Closed-walk bounds for the Kitaev model on the square-hexagon-dodecagon lattice, K = (2, 3, 1)

Spins 1/2, with their three Pauli matrices Γ, sit on the infinite square-hexagon-dodecagon lattice (4.6.12). Its 2D cell has twelve sites (A1 to A12), and A10(−1,1) is A10 shifted by (−1,1) cells. Each cell's 18 bonds form three symmetry classes:
class 1, K₁ = 2: A1–A4, A2–A3, A5–A6, A7–A9, A8–A11, A10–A12 (making dimers)
class 2, K₂ = 3: A1–A2, A3–A4, A5–A11, A6–A8, A7–A10, A9–A12 (making dimers)
class 3, K₃ = 1: A1–A5, A2–A10(−1,1), A3–A8(0,1), A4–A9, A6–A7, A11–A12(−1,0) (making dimers)
A site uses a different Γ for each of its bonds in H = Σ K ΓᵢΓⱼ. Bound the ground-state energy per site, e, without assuming a flux sector.

Bounds are rounded outwards (lower ones down, upper ones up), and any percentage after “over” down. Gaps come from the printed bounds.

Kitaev's mapping turns H into free Majorana fermions with conserved bond signs uᵢⱼ = −uⱼᵢ = ±1. For the best signs, e = −⟨|ε|⟩/2, averaged over the eigenvalues ε of Mᵢⱼ = iKuᵢⱼ. Row sums show |ε| ≤ 6. The moments μₙ = ⟨εⁿ⟩ count closed walks, and odd loops cancel against their reverses. Let w₁, w₂, w₃ be the mean product of iu around these loops, from −1 (π flux) to 1:
w₁: A1–A2–A3–A4, three squares a cell
w₂: A1–A4–A9–A7–A6–A5, two hexagons a cell
w₃: A1–A2–A3–A4–A9–A7–A6–A5, six octagons a cell
With ΣK² = 14 at A1,
  μ₂ = 14
  μ₄ = 294 + 72w₁
  μ₆ = 7076 + 3240w₁ + 16w₂
  μ₈ = 184774 + 114768w₁ + 1472w₂ + 576w₃

Cauchy–Schwarz gives e ≥ −√μ₂/2 ≥ −1.8709. An even polynomial that touches t = |ε| from above at 3 and 4 uses more:
  8784 + 2245t² − 62t⁴ + t⁶ − 8232t = (t − 3)²(t − 4)²(61 + 14t + t²) ≥ 0.
Averaging gives 8232⟨|ε|⟩ ≤ 29062 − 1224w₁ + 16w₂, which is at most 30302, at w₁ = −1 and w₂ = 1. So e ≥ −15151/8232 > −1.8406.

For a trial sector, take u = 1 along each bond as listed, but −1 on A10–A12 and A1–A5, repeated in every cell. Then w₁ = −1, w₂ = 1 and w₃ = −1, and this sector has μ₄ = 222 and μ₆ = 3852. Hölder's inequality gives e ≤ −√(μ₂³/μ₄)/2 ≤ −1.7578, and polynomials under |ε| of degree 8, 12, 16, 20 and 60 give −1.8338, −1.8382, −1.8384, −1.8384 and −1.8384. An uncertified band sum is −1.8384.

Any even polynomial above |ε| on [0, 6] bounds e from below once every loop is given its worst flux. A linear program picks one of each degree, and Sturm's theorem checks it. The last two columns describe the uncertified optimum, and unlike the others use that two loops' signs can fix a third's.
degree | loop types | e ≥ | relative gap to −1.8384 | touches at t | w₁, w₂, w₃
2 | 0 | −1.8709 | 1.8% | 3.7 | –
4 | 1 | −1.8519 | 0.73% | 3.6, 6.0 | −1
6 | 2 | −1.8392 | 0.044% | 3.0, 4.4 | −1, 1
8 | 3 | −1.8389 | 0.027% | 3.0, 4.4, 6.0 | −1, 1, −1
10 | 5 | −1.8385 | 0.0054% | 2.8, 3.7, 4.5 | −1, 1, −1
12 | 8 | −1.8385 | 0.0054% | 2.8, 3.7, 4.5, 6.0 | −1, 1, −1
14 | 14 | −1.8385 | 0.0054% | 2.8, 3.4, 3.5, 4.0, 4.5 | −1, 1, −1
16 | 32 | −1.8385 | 0.0054% | 2.8, 3.4, 3.9, 4.5, 6.0 | −1, 1, −1
18 | 62 | −1.8385 | 0.0054% | 2.7, 2.9, 3.0, 3.7, 3.8, 4.2, 4.3, 4.5, 4.6 | −1, 1, −1
20 | 157 | −1.8385 | 0.0054% | 2.6, 2.7, 2.9, 3.0, 3.6, 3.8, 4.2, 4.3, 4.5, 4.6 | −1, 1, −1

The best lower bound is the table's entry for degree 10, from a separate polynomial that isn't printed. So −1.8385 ≤ e ≤ −1.8384. At degree 20, and using that two loops' signs can fix a third's, w₁ ≥ −0.99 would force e ≥ −1.8372, so over 99% of those squares have π flux; and w₂ ≤ 0.75 would force e ≥ −1.8383, so over 87% of those hexagons have zero flux; and w₃ ≥ −0.75 would force e ≥ −1.8383, so over 87% of those octagons have π flux.